# Squares built from the electrons' equations of motion: one C–C π bond and one C–H σ bond of 1,4-cyclohexadiene

1,4-cyclohexadiene (C₆H₈, SMILES C1=CCC=CC1, with its heavy atoms numbered from the left). Bond lengths in Å: C4–C5 1.32; C6–H14 1.10. We keep 4 electrons in 4 atom-centred combinations of RHF/6-31G orbitals, and freeze the other 40. They are 1 = sp(C6→H14), 2 = s(H14), 3 = p(C4), 4 = p(C5). Only the Coulomb integrals (pp|qq) are kept, and the mean field of the others is included in h.

H = Σ h_pq E_pq + ½ Σ (pq|rs) (E_pq E_rs − δ_qr E_ps), where E_pq = a†_p↑ a_q↑ + a†_p↓ a_q↓. It is defined by these rounded integrals, in units of 10 millihartree, with h_pq = h_qp and (pq|rs) = (qp|rs) = (rs|pq). Any others are zero.
h11 = −144, h22 = −123, h33 = −104, h44 = −122, h12 = −40, h13 = −1, h14 = 9, h23 = −1, h24 = −1, h34 = −16
(11|11) = 79, (11|22) = 49, (11|33) = 20, (11|44) = 30, (22|22) = 81, (22|33) = 16, (22|44) = 23, (33|33) = 61, (33|44) = 33, (44|44) = 61

Proved bounds are rounded outwards, and the gaps between them come from the printed numbers. Means, estimates and other approximate numbers below are rounded one at a time, so a list of them can miss its exact total in the last digit, and one that shows as zero may just be small. The bounds and gains that are used to compare choices come from unrounded coefficients, so a proof with rounded ones can differ from them. Choices that are combined are tuned again together, so their gains do not simply add.

The aim is to bound the lowest energy E of 4 electrons from below, with one pair of squares for each spin orbital. Write a1 = a_1↑, s1↓ = 2 a†_1↓ a_1↓ − 1, z1 = E_11 − 1, T12 = E_12 + E_21 and |A|² = A†A. In these terms,
H = −322 − 5.5 z1 + 5.5 z2 − 4.5 z3 − 5.5 z4 − 40 T12 − T13 + 9 T14 − T23 − T24 − 16 T34 + 39.5 z1² + 40.5 z2² + 30.5 z3² + 30.5 z4² + 49 z1 z2 + 20 z1 z3 + 30 z1 z4 + 16 z2 z3 + 23 z2 z4 + 33 z3 z4

## A trial state

For an upper bound use a Gutzwiller state ψ. Start from the determinant with these molecular orbitals, given as unnormalized combinations of orbitals 1 to 4:
two electrons in each of (20, 20, 1, −2) and (−1, 1, 20, 15)
Expand it in occupations of the original orbitals, and multiply each term by g_p for every doubly occupied p, with g = (0.95, 0.75, 0.5, 0.9).
Summing exactly over its determinants gives, after rounding,
⟨z⟩ ≈ (0.09, −0.09, 0.00, 0.00), with the variances (0.42, 0.41, 0.31, 0.32)
⟨T12⟩ ≈ 1.95, ⟨T13⟩ ≈ 0.02, ⟨T14⟩ ≈ −0.26, ⟨T23⟩ ≈ 0.25, ⟨T24⟩ ≈ 0.00, ⟨T34⟩ ≈ 1.83
and E ≤ −410.68.

## The squares

The commutator [a_p, H] is a sum of hops h_pq a_q, plus a_p times the potential of the other electrons. Take an operator of that form, with adjustable coefficients:
B_p = (φ_p + Δ_p s_p↓) a_p + Σ f_pq a_q, with φ_p = v_p + Σ Λ_pq z_q, and both sums over q ≠ p.
If B_p were exactly [a_p, H − μN], and removing an electron from p and adding one to it each cost a sharp energy w, measured from the chemical potential μ, then w a_p + B_p and w a_p† − B_p† would both annihilate the ground state. Scaling w and B_p together only changes the weight of their squares, so our w needn't be that energy. So let G_p be (|w a_p + B_p|² + |w a_p† − B_p†|²)/4w, plus the same with the spins exchanged. Its terms with six fermion operators cancel, and expanding gives
G_p = w/2 + ½ Σ f_pq (1 − Λ_pq/2w) T_pq + Δ_p (2 z_p² − 1) + (1 + Δ_p/w) φ_p z_p + (Σ f_pq² + Δ_p² + φ_p²)/2w ≥ 0.
We allow an f_pq only where h_pq isn't zero. Then f_pq + f_qp ≈ 2 h_pq would pay for a whole hop, though it is usually best to pay for only part. Each Δ_p takes 2 Δ_p z_p² out of the repulsion, and the constant is least when w² ≈ Σ f_pq² + Δ_p² + v_p². Whatever hopping is left over can still be bounded by filling levels, and whatever repulsion is left over can be dropped, so long as it stays positive.

## Using only each orbital's own repulsion

Begin with every Λ = 0. For charges that add up to zero, the repulsion is at least about 13.0 Σ z², so equal Δ could be at most about 6.5. Tuning all the coefficients numerically, and keeping the best of five attempts after rounding, gives
w1 = 45, B1 = (−4.4 + 8.4 s1↓) a1 − 43 a2 − 0.7 a3 + 9.7 a4
w2 = 25.3, B2 = (3.4 + 6.2 s2↓) a2 − 24.2 a1 − 3.2 a3 + 0.2 a4
w3 = 27.6, B3 = (0.2 + 11.4 s3↓) a3 − 0.4 a1 − 3.5 a2 − 24.9 a4
w4 = 4.6, B4 = (−0.2 + 1.7 s4↓) a4 + a1 − 4.2 a3

Expanded and rounded, without the terms that round to zero, these give
G1 ≈ 36.7 − 5.2 z1 − 21.5 T12 − 0.4 T13 + 4.9 T14 + 16.8 z1²
G2 ≈ 19.2 + 4.2 z2 − 12.1 T12 − 1.6 T23 + 0.1 T24 + 12.4 z2²
G3 ≈ 16.2 + 0.3 z3 − 0.2 T13 − 1.8 T23 − 12.5 T34 + 22.8 z3²
G4 ≈ 2.9 − 0.3 z4 + 0.5 T14 − 2.1 T34 + 3.4 z4²

What the unrounded G leave is
H − Σ G ≈ −397.1 − 0.3 z1 + 1.3 z2 − 4.8 z3 − 5.2 z4 − 6.4 T12 − 0.5 T13 + 3.7 T14 + 2.4 T23 − 1.1 T24 − 1.5 T34 + 22.7 z1² + 28.1 z2² + 7.7 z3² + 27.1 z4² + 49 z1 z2 + 20 z1 z3 + 30 z1 z4 + 16 z2 z3 + 23 z2 z4 + 33 z3 z4
Exact elimination shows that its quadratic part W(z), before rounding, is nonnegative for charges that add up to zero, so we can drop the square W(z − m), with the tuned centre m = (0.11, −0.18, 0.21, −0.14), which has the same sum as z. With the unrounded coefficients, that leaves a constant of at least −376.16 and a matrix of terms in the E_pq whose eigenvalues, rounded down, are −11.69, −6.8, −6.78 and 4.25. Filling the lowest gives E ≥ −376.16 − 2·11.69 − 2·6.8 = −413.14.

The lower bound is at most 2.46 below the upper bound. Evaluating each nonnegative part in ψ shows where that slack lies.

| part | slack |
| --- | --- |
| G1 | 0.21 |
| G2 | 0.12 |
| G3 | 0.03 |
| G4 | 0.03 |
| the dropped square W(z − m) | 1.68 |
| the one-electron part, above its minimum | 0.39 |

## Adding the other orbitals' charges

The Δ are limited by the patterns of charges on which W nearly vanishes, and it is smallest on about (1.0, −0.6, −1.0, 0.6). These squares make each charge fluctuate, but say nothing about how different charges are correlated, so the bound acts as if they fluctuated together in the cheapest way. A term Λ_pq lets G_p limit the covariance of z_p and z_q, so it should help most where the covariance that the bound assumes is furthest from that in ψ. The table has every pair. The last column is the gain from allowing that pair's two Λ (computed, allowing several squares for each orbital, and not proved).

| pair | covariance that the bound assumes | in ψ | gain |
| --- | --- | --- | --- |
| 1–2 | −0.39 | −0.41 | 0.38 |
| 1–3 | 0.33 | 0.00 | 0.94 |
| 1–4 | −0.35 | −0.01 | 0.93 |
| 2–3 | −0.32 | −0.01 | 0.89 |
| 2–4 | 0.34 | 0.00 | 0.96 |
| 3–4 | −0.30 | −0.30 | 0.27 |

A pair can help with others though not alone, so we start from all those in the table, and leave out each in turn, smallest gain first, if 90% of their combined gain remains. With several squares still allowed, all the pairs in the table would together gain about 1.41, and 2–3 and 2–4 alone give 1.35 of that. With nothing rounded and no margin left for rounding, the whole table would raise the bound from about −412.89 to −411.48 (computed, not proved). Tuning again as before, with just one G for each orbital, gives
w1 = 55.3, B1 = (−5.5 + 11.2 s1↓) a1 − 52.9 a2 − 0.5 a3 + 10.6 a4
w2 = 17.3, B2 = (2.9 + 4.1 s2↓ − 16.7 z3 − 17.2 z4) a2 − 16.5 a1 − 2.5 a3 + 0.3 a4
w3 = 22.3, B3 = (0.2 + 9.5 s3↓ + z2) a3 − 0.2 a1 − 2.1 a2 − 20.1 a4
w4 = 11, B4 = (−0.6 + 4.3 s4↓ − 0.7 z2) a4 + 2.1 a1 + 0.1 a2 − 9.8 a3

Expanded and rounded, without the terms that round to zero, these give
G1 ≈ 44.2 − 6.6 z1 − 26.5 T12 − 0.3 T13 + 5.3 T14 + 22.4 z1²
G2 ≈ 13.3 + 3.6 z2 − 2.8 z3 − 2.9 z4 − 8.3 T12 − 1.9 T23 + 0.2 T24 + 8.2 z2² + 8.1 z3² + 8.6 z4² − 20.7 z2 z3 − 21.3 z2 z4 + 16.6 z3 z4
G3 ≈ 12.8 + 0.3 z3 − 0.1 T13 − T23 − 10.1 T34 + 19 z3² + 1.4 z2 z3
G4 ≈ 6.6 − 0.8 z4 + 1.1 T14 + 0.1 T24 − 4.9 T34 + 8.6 z4² − z2 z4

What the unrounded G leave is
H − Σ G ≈ −399 + 1.1 z1 + 1.9 z2 − 2 z3 − 1.8 z4 − 5.3 T12 − 0.7 T13 + 2.7 T14 + 1.9 T23 − 1.3 T24 − 1.1 T34 + 17.1 z1² + 32.3 z2² + 3.4 z3² + 13.3 z4² + 49 z1 z2 + 20 z1 z3 + 30 z1 z4 + 35.2 z2 z3 + 45.2 z2 z4 + 16.4 z3 z4
Exact elimination shows that its quadratic part W(z), before rounding, is nonnegative for charges that add up to zero, so we can drop the square W(z − m), with the tuned centre m = (0.09, −0.09, −0.02, 0.02), which has the same sum as z. With the unrounded coefficients, that leaves a constant of at least −393.51 and a matrix of terms in the E_pq whose eigenvalues, rounded down, are −5.97, −3.19, −3.18 and 6.85. Filling the lowest gives E ≥ −393.51 − 2·5.97 − 2·3.19 = −411.83.

The lower bound is at most 1.15 below the upper bound. Evaluating each nonnegative part in ψ shows where that slack lies.

| part | slack |
| --- | --- |
| G1 | 0.20 |
| G2 | 0.25 |
| G3 | 0.05 |
| G4 | 0.08 |
| the dropped square W(z − m) | 0.27 |
| the one-electron part, above its minimum | 0.30 |

## Result

So −411.83 ≤ E ≤ −410.68 is proved for this Hamiltonian. The window is 1.15 wide (about 12 millihartree). Diagonalizing in floating point gives E ≈ −410.72, which isn't part of the proof.

# The same method for H₆⁻ on a cubic lattice with spacing 1.70 Å

H₆⁻, on the sites (0,0,0), (0,0,1), (0,1,0), (0,1,1), (0,2,0), (1,1,0) of a cubic lattice with spacing 1.70 Å. We keep all 7 electrons, in 6 atom-centred combinations of ROHF/6-31G orbitals of the doublet. They are 1 = s(H1), 2 = s(H2), 3 = s(H3), 4 = s(H4), 5 = s(H5), 6 = s(H6). Only the Coulomb integrals (pp|qq) are kept, and the mean field of the others is included in h. Off-diagonal elements of h that are smaller than 20 millihartree are dropped.

H = Σ h_pq E_pq + ½ Σ (pq|rs) (E_pq E_rs − δ_qr E_ps), where E_pq = a†_p↑ a_q↑ + a†_p↓ a_q↓. It is defined by these rounded integrals, in units of 10 millihartree, with h_pq = h_qp and (pq|rs) = (qp|rs) = (rs|pq). Any others are zero.
h11 = −168, h22 = −163, h33 = −191, h44 = −173, h55 = −153, h66 = −161, h12 = −10, h13 = −10, h15 = 3, h16 = −2, h24 = −10, h34 = −8, h35 = −10, h36 = −8, h45 = −3, h46 = −2
(11|11) = 62, (11|22) = 29, (11|33) = 30, (11|44) = 21, (11|55) = 16, (11|66) = 21, (22|22) = 66, (22|33) = 21, (22|44) = 30, (22|55) = 14, (22|66) = 18, (33|33) = 71, (33|44) = 29, (33|55) = 30, (33|66) = 29, (44|44) = 64, (44|55) = 22, (44|66) = 21, (55|55) = 62, (55|66) = 21, (66|66) = 64

The aim is to bound the lowest energy E of 7 electrons from below, with one pair of squares for each spin orbital. Write a1 = a_1↑, s1↓ = 2 a†_1↓ a_1↓ − 1, z1 = E_11 − 1, T12 = E_12 + E_21 and |A|² = A†A. In these terms,
H = −657 − 20 z1 − 18 z2 − 16.5 z3 − 18 z4 − 19 z5 − 19 z6 − 10 T12 − 10 T13 + 3 T15 − 2 T16 − 10 T24 − 8 T34 − 10 T35 − 8 T36 − 3 T45 − 2 T46 + 31 z1² + 33 z2² + 35.5 z3² + 32 z4² + 31 z5² + 32 z6² + 29 z1 z2 + 30 z1 z3 + 21 z1 z4 + 16 z1 z5 + 21 z1 z6 + 21 z2 z3 + 30 z2 z4 + 14 z2 z5 + 18 z2 z6 + 29 z3 z4 + 30 z3 z5 + 29 z3 z6 + 22 z4 z5 + 21 z4 z6 + 21 z5 z6

## A trial state

For an upper bound use a Gutzwiller state ψ. Start from the determinant with these molecular orbitals, given as unnormalized combinations of orbitals 1 to 6:
two electrons in each of (−2, −4, 10, 3, 20, 8), (1, 16, 0, 20, 2, −3) and (10, 3, 4, −1, −3, 6)
one up electron in (−12, −1, −4, 5, −8, 20)
Expand it in occupations of the original orbitals, and multiply each term by g_p for every doubly occupied p, with g = (0.55, 0.55, 0.7, 0.4, 0.4, 0.3).
Summing exactly over its determinants gives, after rounding,
⟨z⟩ ≈ (0.44, 0.10, 0.00, 0.11, 0.28, 0.06), with the variances (0.31, 0.25, 0.34, 0.23, 0.28, 0.10)
⟨T12⟩ ≈ 0.69, ⟨T13⟩ ≈ 1.05, ⟨T15⟩ ≈ −0.73, ⟨T16⟩ ≈ 0.26, ⟨T24⟩ ≈ 1.41, ⟨T34⟩ ≈ 0.01, ⟨T35⟩ ≈ 1.29, ⟨T36⟩ ≈ 0.65, ⟨T45⟩ ≈ 0.52, ⟨T46⟩ ≈ −0.03
and E ≤ −684.62.

## Using only each orbital's own repulsion

Begin with every Λ = 0. For charges that add up to zero, the repulsion is at least about 13.8 Σ z², so equal Δ could be at most about 6.9. Tuning all the coefficients numerically, and keeping the best of five attempts after rounding, gives
w1 = 10, B1 = (−3.7 + 6.1 s1↓) a1 − 5.6 a2 − 4.6 a3 + 2.4 a5 − 1.1 a6
w2 = 11.1, B2 = (−2.6 + 6.5 s2↓) a2 − 6.2 a1 − 6.5 a4
w3 = 21.2, B3 = (0.4 + 7.1 s3↓) a3 − 9.7 a1 − 7.2 a4 − 12.2 a5 − 10.1 a6
w4 = 11, B4 = (−2.8 + 7.4 s4↓) a4 − 6.4 a2 − 3.8 a3 − 2.8 a5 − 1.3 a6
w5 = 13.6, B5 = (−6.2 + 9.7 s5↓) a5 + 3.3 a1 − 7.8 a3 − 3.5 a4
w6 = 12.4, B6 = (−5.1 + 10.6 s6↓) a6 − 1.4 a1 − 6 a3 − 1.5 a4

Expanded and rounded, without the terms that round to zero, these give
G1 ≈ 4.4 − 6 z1 − 2.8 T12 − 2.3 T13 + 1.2 T15 − 0.6 T16 + 12.2 z1²
G2 ≈ 4.9 − 4.1 z2 − 3.1 T12 − 3.3 T24 + 13 z2²
G3 ≈ 14.1 + 0.5 z3 − 4.9 T13 − 3.6 T34 − 6.1 T35 − 5.1 T36 + 14.2 z3²
G4 ≈ 3.9 − 4.7 z4 − 3.2 T24 − 1.9 T34 − 1.4 T45 − 0.7 T46 + 14.8 z4²
G5 ≈ 5.1 − 10.6 z5 + 1.7 T15 − 3.9 T35 − 1.8 T45 + 19.4 z5²
G6 ≈ 2.8 − 9.5 z6 − 0.7 T16 − 3 T36 − 0.8 T46 + 21.2 z6²

What the unrounded G leave is
H − Σ G ≈ −692.1 − 14 z1 − 13.9 z2 − 17 z3 − 13.3 z4 − 8.4 z5 − 9.5 z6 − 4.1 T12 − 2.9 T13 + 0.2 T15 − 0.8 T16 − 3.6 T24 − 2.5 T34 + 0.1 T36 + 0.2 T45 − 0.6 T46 + 18.8 z1² + 20 z2² + 21.3 z3² + 17.2 z4² + 11.6 z5² + 10.8 z6² + 29 z1 z2 + 30 z1 z3 + 21 z1 z4 + 16 z1 z5 + 21 z1 z6 + 21 z2 z3 + 30 z2 z4 + 14 z2 z5 + 18 z2 z6 + 29 z3 z4 + 30 z3 z5 + 29 z3 z6 + 22 z4 z5 + 21 z4 z6 + 21 z5 z6
Exact elimination shows that its quadratic part W(z), before rounding, is nonnegative for charges that add up to zero, so we can drop the square W(z − m), with the tuned centre m = (0.22, 0.14, 0.03, 0.17, 0.21, 0.23), which has the same sum as z. With the unrounded coefficients, that leaves a constant of at least −771.73 and a matrix of terms in the E_pq whose eigenvalues, rounded down, are 4.51, 11.33, 11.41, 11.44, 11.45 and 17.92. Filling the lowest gives E ≥ −771.73 + 2·4.51 + 2·11.33 + 2·11.41 + 11.44 = −705.79.

The lower bound is at most 21.17 below the upper bound.

| part | slack |
| --- | --- |
| G1 | 2.57 |
| G2 | 1.19 |
| G3 | 2.64 |
| G4 | 1.70 |
| G5 | 1.89 |
| G6 | 2.22 |
| the dropped square W(z − m) | 6.65 |
| the one-electron part, above its minimum | 2.32 |
| rounding of the total and of the rows above | −0.01 |

## Adding the other orbitals' charges

The Δ are limited by the patterns of charges on which W nearly vanishes, and it is smallest on about (−0.7, 0.9, 1.0, −0.9, 0.0, −0.4). The table has the ten pairs with the largest (pp|qq) + |h_pq|, and we try no others. The last column is the gain from allowing that pair's two Λ (computed, allowing several squares for each orbital, and not proved).

| pair | covariance that the bound assumes | in ψ | gain |
| --- | --- | --- | --- |
| 1–2 | −0.19 | −0.06 | 0.78 |
| 1–3 | −0.25 | −0.12 | 0.96 |
| 1–4 | 0.17 | −0.04 | 0.82 |
| 1–6 | −0.04 | −0.03 | 0.01 |
| 2–4 | −0.18 | −0.15 | 0.69 |
| 3–4 | −0.22 | −0.01 | 0.59 |
| 3–5 | −0.16 | −0.15 | 0.07 |
| 3–6 | 0.04 | −0.05 | 0.16 |
| 4–5 | 0.09 | −0.03 | 0.07 |
| 4–6 | −0.01 | 0.00 | 0.00 |

A pair can help with others though not alone, so we start from all those in the table, and leave out each in turn, smallest gain first, if 90% of their combined gain remains. With several squares still allowed, all the pairs in the table would together gain about 3.37, and 1–2, 1–3, 1–4, 2–4, 3–4 and 3–5 alone give 3.04 of that. Tuning again as before, with just one G for each orbital, gives
w1 = 17.1, B1 = (−7.6 + 11.5 s1↓ + 5 z2 + 2.2 z3 + 1.4 z4) a1 − 8 a2 − 7.3 a3 + 3.4 a5 − 1.9 a6
w2 = 21.4, B2 = (−7.4 + 13.6 s2↓ + 5.6 z1 + 5.3 z4) a2 − 10.1 a1 − 11.1 a4
w3 = 24.8, B3 = (−0.3 + 9.6 s3↓ + 2.7 z1 + 1.1 z4 + 0.5 z5) a3 − 10.6 a1 − 8.5 a4 − 13.8 a5 − 11.4 a6
w4 = 14.2, B4 = (−4.4 + 10 s4↓ + 0.7 z1 + 4 z2 + 0.7 z3) a4 − 7.2 a2 − 4.9 a3 − 3.1 a5 − 1.8 a6
w5 = 13.1, B5 = (−6.1 + 10 s5↓ + 1.9 z3) a5 + 2.6 a1 − 6.8 a3 − 2.9 a4
w6 = 9.9, B6 = (−4.1 + 8.5 s6↓) a6 − 1.1 a1 − 4.6 a3 − 1.3 a4

Expanded and rounded, without the terms that round to zero, these give
G1 ≈ 6.5 − 12.7 z1 − 2.2 z2 − z3 − 0.6 z4 − 3.4 T12 − 3.4 T13 + 1.7 T15 − T16 + 23 z1² + 0.7 z2² + 0.1 z3² + 0.1 z4² + 8.4 z1 z2 + 3.7 z1 z3 + 2.3 z1 z4 + 0.6 z2 z3 + 0.4 z2 z4 + 0.2 z3 z4
G2 ≈ 8 − 1.9 z1 − 12.1 z2 − 1.8 z4 − 4.4 T12 − 4.9 T24 + 0.7 z1² + 27.2 z2² + 0.7 z4² + 9.2 z1 z2 + 1.4 z1 z4 + 8.7 z2 z4
G3 ≈ 14.8 − 0.4 z3 − 5 T13 − 4.2 T34 − 6.8 T35 − 5.7 T36 + 0.1 z1² + 19.2 z3² + 3.7 z1 z3 + 0.1 z1 z4 + 0.1 z1 z5 + 1.5 z3 z4 + 0.7 z3 z5
G4 ≈ 4.4 − 0.2 z1 − 1.2 z2 − 0.2 z3 − 7.5 z4 − 3.1 T24 − 2.4 T34 − 1.6 T45 − 0.9 T46 + 0.6 z2² + 20 z4² + 0.2 z1 z2 + 1.2 z1 z4 + 0.2 z2 z3 + 6.8 z2 z4 + 1.2 z3 z4
G5 ≈ 4.1 − 0.9 z3 − 10.8 z5 + 1.3 T15 − 3.2 T35 − 1.5 T45 + 0.1 z3² + 20 z5² + 3.4 z3 z5
G6 ≈ 2.2 − 7.6 z6 − 0.6 T16 − 2.3 T36 − 0.7 T46 + 17 z6²

What the unrounded G leave is
H − Σ G ≈ −697 − 5.1 z1 − 2.4 z2 − 14 z3 − 8 z4 − 8.2 z5 − 11.4 z6 − 2.2 T12 − 1.6 T13 − 0.5 T16 − 2 T24 − 1.5 T34 − 0.5 T46 + 7.1 z1² + 4.5 z2² + 16 z3² + 11.3 z4² + 11 z5² + 15 z6² + 11.3 z1 z2 + 22.5 z1 z3 + 16 z1 z4 + 15.9 z1 z5 + 21 z1 z6 + 20.2 z2 z3 + 14.1 z2 z4 + 14 z2 z5 + 18 z2 z6 + 26.1 z3 z4 + 26 z3 z5 + 29 z3 z6 + 22 z4 z5 + 21 z4 z6 + 21 z5 z6
Exact elimination shows that its quadratic part W(z), before rounding, is nonnegative for charges that add up to zero, so we can drop the square W(z − m), with the tuned centre m = (0.11, 0.11, 0.2, −0.01, 0.38, 0.21), which has the same sum as z. With the unrounded coefficients, that leaves a constant of at least −784.62 and a matrix of terms in the E_pq whose eigenvalues, rounded down, are 9.01, 12.77, 12.77, 12.79, 12.8 and 16.52. Filling the lowest gives E ≥ −784.62 + 2·9.01 + 2·12.77 + 2·12.77 + 12.79 = −702.73.

The lower bound is at most 18.11 below the upper bound.

| part | slack |
| --- | --- |
| G1 | 4.39 |
| G2 | 2.21 |
| G3 | 3.09 |
| G4 | 2.24 |
| G5 | 2.06 |
| G6 | 1.77 |
| the dropped square W(z − m) | 1.03 |
| the one-electron part, above its minimum | 1.32 |

## Result

So −702.73 ≤ E ≤ −684.62 is proved for this Hamiltonian. The window is 18.11 wide (about 181 millihartree). Diagonalizing in floating point gives E ≈ −685.76, which isn't part of the proof.